A spin-7 Bose gas with collision energies 5, 2, 0, 9, 0, 2, 2, 4: bounds for all particle numbers

N bosons of spin f = 7 share one spatial mode, so each has 15 states. With n_F the number of pairs of total spin F = 0, 2, 4, 6, 8, 10, 12, 14,
H = 5 n₀ + 2 n₂ + 9 n₆ + 2 n₁₀ + 2 n₁₂ + 4 n₁₄.
Bound the ground-state energy E_N for every N, and the energy per pair e = lim 2E_N/N².

Bounds are rounded outwards (lower ones down, upper ones up), and the certificate's constant and x_F terms down. Gaps and percentages come from the printed numbers, and pair fractions are rounded to sum to 1.

The energy per pair is linear in the fractions x_F of pairs with each F, and any condensate bounds it from above. In one Zeeman state the x_F are squared Clebsch–Gordan coefficients, and the energies are about 4 for |7⟩, 3.037 for |6⟩, 2.809 for |5⟩, 2.164 for |4⟩, 3.874 for |3⟩, 2.862 for |2⟩, 2.875 for |1⟩ and 3.062 for |0⟩. The lowest has x = (0, 0, 0, 0, 825/3059, 396/2185, 286/1449, 364/1035). Among all superpositions of two Zeeman states, the following have the two lowest interior minima. The state √p |6⟩ + √(1 − p) |−4⟩ has at most (82/27) p² + 2.1640 (1 − p)² + 1.4510 p(1 − p), which is at most 1.613 at p = 0.384. The state √p |4⟩ + √(1 − p) |−3⟩ has at most 2.1640 p² + 3.8742 (1 − p)² + 2.6472 p(1 − p), which is at most 1.956 at p = 0.752. Varying all 15 amplitudes gives e ≤ 1.613, with x ≈ (0, 0.036, 0.139, 0, 0.265, 0.190, 0.160, 0.210).

For k = 1, …, 14, the rank-k multipole's square, N + 2 Σ R_k(F) n_F with the 6j symbol R_k(F) = 15{7 7 F; 7 7 k}, isn't negative. So G_k = Σ R_k(F) x_F ≥ −1/(N − 1), which tends to 0. Minimizing over the x_F under such conditions bounds e from below. Start from e ≥ 0 at x₄ = 1, and each time impose the violated one that gains most. Only the closest runners-up are named, and bounds come from the unrounded minima.
1. G₁ = (−56 x₀ − 53 x₂ − 46 x₄ − 35 x₆ − 20 x₈ − x₁₀ + 22 x₁₂ + 49 x₁₄)/56 is −23/28 there. Imposing G₁ ≥ 0 gives e ≥ 0.952, at x₈ = 11/21 and x₁₂ = 10/21. In its place, G₉ (which was −0.28) would give 0.685, G₃ (which was −0.14) would give no gain and G₄ (which was −0.20) would give no gain.
2. G₂ = (12376 x₀ + 10423 x₂ + 6286 x₄ + 973 x₆ − 3932 x₈ − 6269 x₁₀ − 3302 x₁₂ + 8281 x₁₄)/12376 is −0.293 there. Imposing G₂ ≥ 0 gives e ≥ 1.199, at x₄ ≈ 0.026, x₈ ≈ 0.674 and x₁₄ ≈ 0.300. In its place, G₉ (which was −0.079) would give 1.143, G₄ (which was −0.083) would give 1.059 and G₅ (which was −0.087) would give 1.048.
3. G₉ ≈ −x₀ + 0.4508 x₂ − 0.2781 x₄ + 0.2069 x₆ − 0.2348 x₈ + 0.3669 x₁₀ + 0.0921 x₁₂ + 0.0015 x₁₄ is −0.165 there. Imposing G₉ ≥ 0 gives e ≥ 1.442, at x₂ ≈ 0.038, x₄ ≈ 0.284, x₁₂ ≈ 0.673 and x₁₄ ≈ 0.005. In its place, G₈ (which was −0.16) would give 1.288.
4. G₃ = (−18564 x₀ − 12867 x₂ − 2549 x₄ + 6405 x₆ + 7890 x₈ + 81 x₁₀ − 8567 x₁₂ + 8281 x₁₄)/18564 is −0.37 there. Imposing G₃ ≥ 0 gives e ≥ 1.535, at x₂ ≈ 0.129, x₈ ≈ 0.388, x₁₀ ≈ 0.011, x₁₂ ≈ 0.316 and x₁₄ ≈ 0.156. In its place, G₄ (which was −0.16) would give 1.509.
5. G₈ ≈ x₀ − 0.3177 x₂ + 0.0043 x₄ + 0.1697 x₆ − 0.2353 x₈ + 0.2083 x₁₀ + 0.2117 x₁₂ + 0.0061 x₁₄ is −0.062 there. Imposing G₈ ≥ 0 gives e ≥ 1.552, at x₂ ≈ 0.063, x₄ ≈ 0.112, x₈ ≈ 0.272, x₁₀ ≈ 0.112, x₁₂ ≈ 0.280 and x₁₄ ≈ 0.161. In its place, G₅ (which was −0.090) would give 1.550.
All 14 now hold. As Σ x_F = 1,
5 x₀ + 2 x₂ + 9 x₆ + 2 x₁₀ + 2 x₁₂ + 4 x₁₄ ≥ 1.552 + 1.631 G₁ + 1.255 G₂ + 2.869 G₉ + 0.3923 G₃ + 0.2755 G₈ + 6.8098 x₀ + 7.5931 x₆,
so for every N, 1.552 N(N − 1) − 6.4228 N ≤ 2E_N ≤ 1.613 N(N − 1). This certificate is rounded.

Unrounded, the best condensate has, for k ≤ 8, G₁ ≈ 0.00048, G₂ ≈ 0.018, G₃ ≈ 0.089, G₄ ≈ 0.092, G₅ ≈ 0.022, G₆ ≈ 4.0×10⁻⁶, G₇ ≈ 0.14, G₈ ≈ 0.0017. With its energy rounded up to 1.613, the excess of 0.061 over 1.552 comes from the certificate's terms (multiplier times value in the unrounded state), led by 0.3923·0.0894 for G₃ (57%) and 1.255·0.0182 for G₂ (37%). The other 6% is rounding and smaller terms.

Any q of the bosons have at least the q-particle ground energy, so that energy per pair also bounds e. It can be taken for the plain H, or after subtracting the best multiples of the G_k.
q | levels | e ≥, plain | e ≥, with G_k | gap | time
2 | 8 | 0.000 | 1.552 | 5.0% | 2 ms
3 | 32 | 0.219 | 1.552 | 5.0% | 0.2 s
4 | 126 | 0.855 | 1.552 | 5.0% | 0.6 s
Gaps are shares of 17/6 − 1.613, the gain over the mean pair energy. So 1.552 ≤ e ≤ 1.613. With the energy capped at that upper bound, the linear program proves that the optimal condensate has x₀ ≤ 0.009 and a spin per boson, √(56 G₁), of at most 1.44.

At finite N, the bounds on E_N are:
N | ≥ (same certificate) | ≥ (linear program at this N) | ≤ (diagonalization) | ≤ (condensate)
4 | −3.6 | 0.4 | 5.2 | 9.7
5 | −0.6 | 3.5 | 10.0 | 16.2
6 | 4.0 | 8.0 | 16.3 | 24.2
8 | 17.7 | 21.3 | 35.2 | 45.2